Ising model on the flattened diamond lattice, with J₁, J₂, J₃, J₄, J₅ and h

The infinite flattened diamond lattice has sites (0,0,0), (1,1,1), repeated with periods (0,0,4), (2,0,2) and (0,2,2), with metric R² = 7x² + 7y² + z². Each site has a spin σ = ±1, and H = Σ J σᵢσⱼ − Σ h σᵢ, counting each pair once, with couplings labelled by symmetry class.

class | R² | example | pairs per site
1 | 15 | (0,0,0) to (1,1,1) | 2
2 | 16 | (0,0,0) to (0,0,4) | 1
3 | 23 | (0,0,0) to (−1,1,3) | 2
4 | 32 | (0,0,0) to (2,0,2) | 4
5 | 39 | (0,0,0) to (1,1,5) | 2

Bound the ground-state energy per site, E₀, for (J₁, J₂, J₃, J₄, J₅, h) = (−4, 4, 3, 1, −4, 15), (−8, 6, 1, 1, 4, 1), (4, 1, −2, −2, −3, 1) and (3, 1, 1, 1, −1, 20).

With spatial averages M = ⟨σ⟩ and C = ⟨σᵢσⱼ⟩, the energy per site is E = 2J₁C₁ + J₂C₂ + 2J₃C₃ + 4J₄C₄ + 2J₅C₅ − hM. An inequality that holds in every state of a small cluster can be averaged over all the cluster's symmetry images. That makes it a linear constraint on these moments in any configuration, periodic or not. Below, a, b, c, … are the values on a cluster's sites, in order, and brackets give the classes of their pairs. Each step adds a constraint that the last optimum violates, and minimizes E again. The steps were picked from a wider search, with the final certificate known.

For (−4, 4, 3, 1, −4, 15), E = −15M − 8C₁ + 4C₂ + 6C₃ + 4C₄ − 8C₅. Term by term, E ≥ −45 at the moments (M, C₁, C₂, C₃, C₄, C₅) = (1, 1, −1, −1, −1, 1).
On the pair a (0,0,0), b (−1,1,3) [in class 3], L₁ = ⟨(1−a)(1−b)⟩ = 1 − 2M + C₃ ≥ 0. It was −2 at the last optimum; now linear programming gives E ≥ −33 at (1, 1, −1, 1, −1, 1).
On (0,0,0), (2,0,2) [in class 4], L₂ = ⟨(1−a)(1−b)⟩ = 1 − 2M + C₄ ≥ 0. It was −2; now E ≥ −30 at (0, 1, −1, −1, −1, 1).
On the triangle a (0,0,−4), b (0,0,0), c (1,1,1) [bc in class 1; ab in 2; ac in 5], ⟨(a+b−c)²⟩ = 3 − 2C₁ + 2C₂ − 2C₅ ≥ 1, as the sum is odd, so L₃ = 1 − C₁ + C₂ − C₅ ≥ 0. It was −2; now E ≥ −22 at (0, 1, 1, −1, −1, 1).
On (0,0,0), (1,1,1), (2,0,2) [ab, bc in 1; ac in 4], (a−b+c)² ≥ 1 gives L₄ = 1 − 2C₁ + C₄ ≥ 0. It was −2; now E ≥ −18 at (0, 0, 0, −1, −1, 1).
On (2,0,−2), (0,0,0), (1,1,1) [bc in 1; ac in 3; ab in 4], (a+b+c)² ≥ 1 gives L₅ = 1 + C₁ + C₃ + C₄ ≥ 0. It was −1; now E ≥ −89/5 at (1/5, 1/5, 1/5, −3/5, −3/5, 1).
The certificate is E + 89/5 = (29/5)L₁ + (17/10)L₂ + 4L₃ + (21/10)L₄ + (1/5)L₅ + 4(1 − C₅), in which no term is negative. From above, a search of periodic cells suggests σ = −1 only where z ≡ 0, 1 mod 5 (10-site cell). Per cell 8 of 20, 4 of 10, 16 of 20, 32 of 40 and 0 of 20 pairs are antiparallel, which matches the optimum, so E₀ = −89/5.
Relative to the ordering energy (a uniformly random configuration’s energy minus this one’s), 89/5, the gap went 153%, 85%, 69%, 24%, 1.1%, 0, and dropping one constraint reopens it to 63% (L₁), 18% (L₂), 40% (L₃), 24% (L₄) or 1.1% (L₅). For general couplings the multipliers are (6J₃ + h − 2J₁ − J₂ − 8J₄)/5 on L₁, (4J₁ + 2J₂ − 12J₃ + 16J₄ + 3h)/10 on L₂, J₂ on L₃, (4J₃ + 8J₄ − 8J₁ − 4J₂ − h)/10 on L₄, (2J₁ + J₂ + 4J₃ + 8J₄ − h)/5 on L₅ and −J₂ − 2J₅ on (1 − C₅). Varying h alone, the proof holds for 28/3 ≤ h ≤ 16. Above 16 the structure is beaten by σ = +1 everywhere, with moments (1, 1, 1, 1, 1, 1).

For (−8, 6, 1, 1, 4, 1), E = −M − 16C₁ + 6C₂ + 2C₃ + 4C₄ + 8C₅. With L₁ to L₅, E ≥ −28 at (0, 1, −1, −1, 1, −1).
On the sites of L₅, (a−b+c)² ≥ 1 gives L₆ = 1 − C₁ + C₃ − C₄ ≥ 0. It was −2; now E ≥ −25 at (1, 1, −1, 1, 1, −1).
On (0,0,0), (1,1,5) [in class 5], L₇ = ⟨(1−a)(1−b)⟩ = 1 − 2M + C₅ ≥ 0. It was −2; now E ≥ −24 at (0, 1, −1, 1, 1, −1).
On (0,0,0), (1,1,1), (0,0,4) [ab in 1; ac in 2; bc in 3], (a−b+c)² ≥ 1 gives L₈ = 1 − C₁ + C₂ − C₃ ≥ 0. It was −2; now E ≥ −23 at (0, 1/2, −1, −1/2, 0, −1).
On the sites of L₃, (a+b+c)² ≥ 1 gives L₉ = 1 + C₁ + C₂ + C₅ ≥ 0. It was −1/2; now E ≥ −104/5 at (0, 3/5, −3/5, −1/5, 1/5, −1).
The certificate is E + 104/5 = (38/5)L₄ + (18/5)L₆ + (1/2)L₇ + (8/5)L₈ + (22/5)L₉ + (31/10)(1 + C₅). Take σ = −1 only where z ≡ 0, 1, 2, 3, 9 mod 10 (10-site cell). Per cell 4 of 20, 8 of 10, 12 of 20, 16 of 40 and 20 of 20 pairs are antiparallel, which matches the optimum, so E₀ = −104/5.
Relative to the ordering energy, 104/5, the gap went 35%, 20%, 15%, 11%, 0, and dropping one constraint reopens it to 73% (L₄), 35% (L₆), 1.9% (L₇), 15% (L₈) or 11% (L₉). The simpler choice of σ = −1 only where x + y − z ≡ 0, 1 mod 8 (4-site cell) has moments (0, 1/2, −1, −1/2, 0, −1/2), so the certificate's nonzero terms are L₇ = 1/2 and 1 + C₅ = 1/2, and it lies (1/2)·(1/2) + (31/10)·(1/2) = 9/5 above the lower bound.

For (4, 1, −2, −2, −3, 1), E = −M + 8C₁ + C₂ − 4C₃ − 8C₄ − 6C₅. With L₁ to L₉, E ≥ −28 at (1, −1, −1, 1, 1, 1).
On (0,0,0), (1,1,1) [in class 1], L₁₀ = ⟨(1−a)(1−b)⟩ = 1 − 2M + C₁ ≥ 0. It was −2; now E ≥ −27 at (0, −1, −1, 1, 1, 1).
On the sites of L₅, (b+c−a)² ≥ 1 gives L₁₁ = 1 + C₁ − C₃ − C₄ ≥ 0. It was −2; now E ≥ −19 at (0, −1, −1, −1, 1, 1).
On (1,1,−3), (0,0,0), (2,0,2) [ab in 3; bc in 4; ac in 5], (a+b−c)² ≥ 1 gives L₁₂ = 1 + C₃ − C₄ − C₅ ≥ 0. It was −2; now E ≥ −15 at (0, −1, −1, 0, 0, 1).
On the sites of L₈, (a+b+c)² ≥ 1 gives L₁₃ = 1 + C₁ + C₂ + C₃ ≥ 0. It was −1; now E ≥ −14 at (1/5, −3/5, −3/5, 1/5, 1/5, 1).
The certificate is E + 14 = (1/2)L₁₀ + (13/2)L₁₁ + (3/2)L₁₂ + L₁₃ + (9/2)(1 − C₅). Take σ = −1 only where z ≡ 0, 2 mod 5 (10-site cell). Per cell 16 of 20, 8 of 10, 8 of 20, 16 of 40 and 0 of 20 pairs are antiparallel, which matches the optimum, so E₀ = −14.
Relative to the ordering energy, 14, the gap went 100%, 93%, 36%, 7.1%, 0, and dropping one constraint reopens it to 3.6% (L₁₀), 93% (L₁₁), 21% (L₁₂) or 7.1% (L₁₃). For general couplings the multipliers are (3J₂ + h − 4J₁ − 2J₃ − 4J₄)/5 on L₃, h/2 on L₁₀, (4J₁ + 2J₂ − 8J₃ − 16J₄ − h)/10 on L₁₁, (8J₃ + h − 4J₁ − 2J₂ − 24J₄)/10 on L₁₂, (4J₁ + 2J₂ + 2J₃ + 4J₄ − h)/5 on L₁₃ and (12J₁ − 4J₂ − 4J₃ + 32J₄ − 20J₅ − 3h)/10 on (1 − C₅). Varying J₂ alone, the proof holds for 1 ≤ J₂ ≤ 17/2.

For (3, 1, 1, 1, −1, 20), E = −20M + 6C₁ + C₂ + 2C₃ + 4C₄ − 2C₅. With L₁ to L₁₃, E ≥ −13 at (1/3, −1/3, −1/3, −1/3, −1/3, 1).
On the tetrahedron a (0,0,0), b (1,1,1), c (−1,1,3), d (0,0,4) [ab, cd in 1; ad in 2; ac, bd in 3; bc in 4], ⟨(a+b+c+d−1)²⟩ = 5 − 8M + 4C₁ + 2C₂ + 4C₃ + 2C₄ ≥ 1, so L₁₄ = 2 − 4M + 2C₁ + C₂ + 2C₃ + C₄ ≥ 0. It was −4/3; now E ≥ −12 at (1/2, 0, 0, 0, 0, 1).
On a (0,0,0), b (1,1,1), c (2,0,2), d (1,−1,3), e (0,0,4) [ab, bc, cd, de in 1; ae in 2; ad, be in 3; ac, bd, ce in 4], ⟨(a+b+c+d+e−2)²⟩ = 9 − 20M + 8C₁ + 2C₂ + 4C₃ + 6C₄ ≥ 1, so L₁₅ = 4 − 10M + 4C₁ + C₂ + 2C₃ + 3C₄ ≥ 0. It was −1; now E ≥ −57/5 at (3/5, 1/5, 1/5, 1/5, 1/5, 1).
The certificate is E + 57/5 = (4/5)L₁ + (11/5)L₂ + (2/5)L₃ + 4L₁₀ + (3/5)L₁₅ + (8/5)(1 − C₅). Take σ = −1 only where z ≡ 0 mod 5 (10-site cell). Per cell 8 of 20, 4 of 10, 8 of 20, 16 of 40 and 0 of 20 pairs are antiparallel, which matches the optimum, so E₀ = −57/5.
Relative to the ordering energy, 57/5, the gap went 14%, 5.3%, 0, and dropping one constraint reopens it to 9.6% (L₂), 2.3% (L₃), 14% (L₁₀) or 5.3% (L₁₅). Dropping just L₁ costs nothing. As C₃ = 1/5 + (3/5)L₁ − (3/5)L₂ − (1/5)L₃ − L₁₀ + (1/5)L₁₅ + (1/5)(1 − C₅), any configuration within ε of E₀ has 1/5 − (1/2)ε ≤ C₃ ≤ 1/5 + (3/4)ε.

The searches whose results were kept took 0.7 s.